Temple and Lehmann bounds for a hypernuclear Woods–Saxon well in the d wave

In the continuum in three dimensions, H = −18∇² + V(r), in MeV and fm, with V(r) = −28/(1 + e^((r − 6.25)/0.625)). Bound the lowest level E with ℓ = 2, using N-term polynomials in r times r³ e^(−0.7r) or in r² times r³ e^(−0.08r²) as reduced radial functions. Errors are relative to the binding energy.

Bounds are rounded outwards (lower ones down, upper ones up), and Temple's parameter ρ is rounded down. Errors and the gap come from the printed numbers.

Temple's bound, E ≥ ⟨H⟩ − σ²/(ρ − ⟨H⟩) with σ² = ⟨H²⟩ − ⟨H⟩², follows from (H − E)(H − ρ) ≥ 0. It needs a ρ above ⟨H⟩ and no higher than the rest of this sector's spectrum. Interval arithmetic shows V + 108/r² ≥ −0.04 + 3.1212/sinh²(0.17r) − 45.54189738 sech²(0.17r). That Pöschl–Teller potential, a constant plus 18[α²s(s − 1)/sinh²(αr) − α²b(b + 1) sech²(αr)] with α = 0.17, s = 3 and b = 8.87, adds 18[−α²(b − s − 2n)²] to that constant for n nodes. It therefore has its second level at −0.04 + 18[−(0.17·3.87)²] ≈ −7.831, so take ρ = −7.9. For reference, node counting gives −13.954762 < E < −13.954761. The tables give the N-term Ritz upper bound, that state's variance and Temple bound, and Lehmann's lower bound. Brackets give errors from the middle of the node count's interval.

For u = r³ e^(−0.7r), Hu/u = 75.6/r − 8.82 − 28/(1 + e^(1.6r − 10)). ⟨1/r⟩ = 7/30 ≈ 0.233333 and ⟨1/(1 + e^(1.6r − 10))⟩ ≈ 0.736763, so ⟨H⟩ ≈ −11.8094. The square is 5715.36/r² − 1333.584/r + 77.7924 − 4233.6/(r(1 + e^(1.6r − 10))) + 493.92/(1 + e^(1.6r − 10)) + 784/(1 + e^(1.6r − 10))², so ⟨H²⟩ ≈ 373.404 − 311.170 + 77.792 − 824.491 + 363.902 + 510.479 ≈ 189.92 and σ² ≈ 50.46. Temple subtracts 50.46/3.909 ≈ 12.91.
With u normalized and ru added, the matrices of 1, H and H² are S ≈ [[1, 5], [5, 28.5714]], H ≈ [[−11.8094, −55.6034], [−55.6034, −257.135]] and G ≈ [[189.917, 832.293], [832.293, 3916.58]]. From the unrounded entries, Ritz's equation is λ² + 10.7831λ − 15.4392 ≈ 0. Lehmann's bound, the best Temple bound in the span, is the root below ρ of det(G − ρH − λ(H − ρS)), here λ² + 16.5013λ − 202.838 ≈ 0.
N | Ritz | its σ² | its Temple bound | Lehmann
1 | −11.8 (15%) | 50.5 | −24.8 (78%) | −24.8 (78%)
2 | −12.06 (14%) | 59.6 | −26.4 (89%) | −24.8 (78%)
3 | −13.12 (6.0%) | 20.2 | −17.0 (22%) | −16.9 (21%)
4 | −13.65 (2.2%) | 17.0 | −16.7 (20%) | −15.9 (14%)
6 | −13.796 (1.1%) | 6.05 | −14.83 (6.3%) | −14.71 (5.4%)
8 | −13.893 (0.44%) | 6.35 | −14.96 (7.2%) | −14.49 (3.8%)
At N = 8 (3.1 s), the Ritz state's innermost 1% of probability carries 60% of σ², and its outermost 1% carries 6%.

For u = r³ e^(−0.08r²), Hu/u = 20.16 − 0.4608r² − 28/(1 + e^(1.6r − 10)). ⟨r²⟩ = 175/8 = 21.875 and ⟨1/(1 + e^(1.6r − 10))⟩ ≈ 0.853787, so ⟨H⟩ ≈ −13.82604. The square is 406.4256 − 18.579456r² + 0.21233664r⁴ − 1128.96/(1 + e^(1.6r − 10)) + 25.8048r²/(1 + e^(1.6r − 10)) + 784/(1 + e^(1.6r − 10))², so ⟨H²⟩ ≈ 406.42560 − 406.42560 + 130.63680 − 963.89162 + 423.48866 + 604.99506 ≈ 195.2289 and σ² ≈ 4.0695. Temple subtracts 4.0695/5.9260 ≈ 0.6867.
Adding r²u gives S ≈ [[1, 21.875], [21.875, 615.234]], H ≈ [[−13.826, −302.015], [−302.015, −6617.09]] and G ≈ [[195.229, 4284.74], [4284.74, 94886.5]]. From the unrounded entries, Ritz's equation is λ² + 13.9718λ + 2.01356 ≈ 0. Lehmann's is λ² + 13.8574λ − 9.42169 ≈ 0.
N | Ritz | its σ² | its Temple bound | Lehmann
1 | −13.826 (0.92%) | 4.07 | −14.52 (4.1%) | −14.52 (4.1%)
2 | −13.826 (0.92%) | 4.06 | −14.52 (4.1%) | −14.51 (4.0%)
3 | −13.902 (0.38%) | 2.00 | −14.24 (2.0%) | −14.24 (2.0%)
4 | −13.9487 (0.043%) | 0.414 | −14.018 (0.45%) | −14.016 (0.44%)
6 | −13.9515 (0.023%) | 0.229 | −13.990 (0.25%) | −13.987 (0.23%)
8 | −13.95437 (0.0028%) | 0.0455 | −13.9619 (0.051%) | −13.9619 (0.051%)
At N = 8 (3.2 s), the Ritz state's innermost 1% of probability carries 15% of σ², and its outermost 1% carries 17%. The node count's ρ = −0.6 would take Lehmann's bound to −13.9576 (0.020%).

With ρ = −7.9, the tables give at best −13.9619 ≤ E ≤ −13.95437, a gap of 0.054%.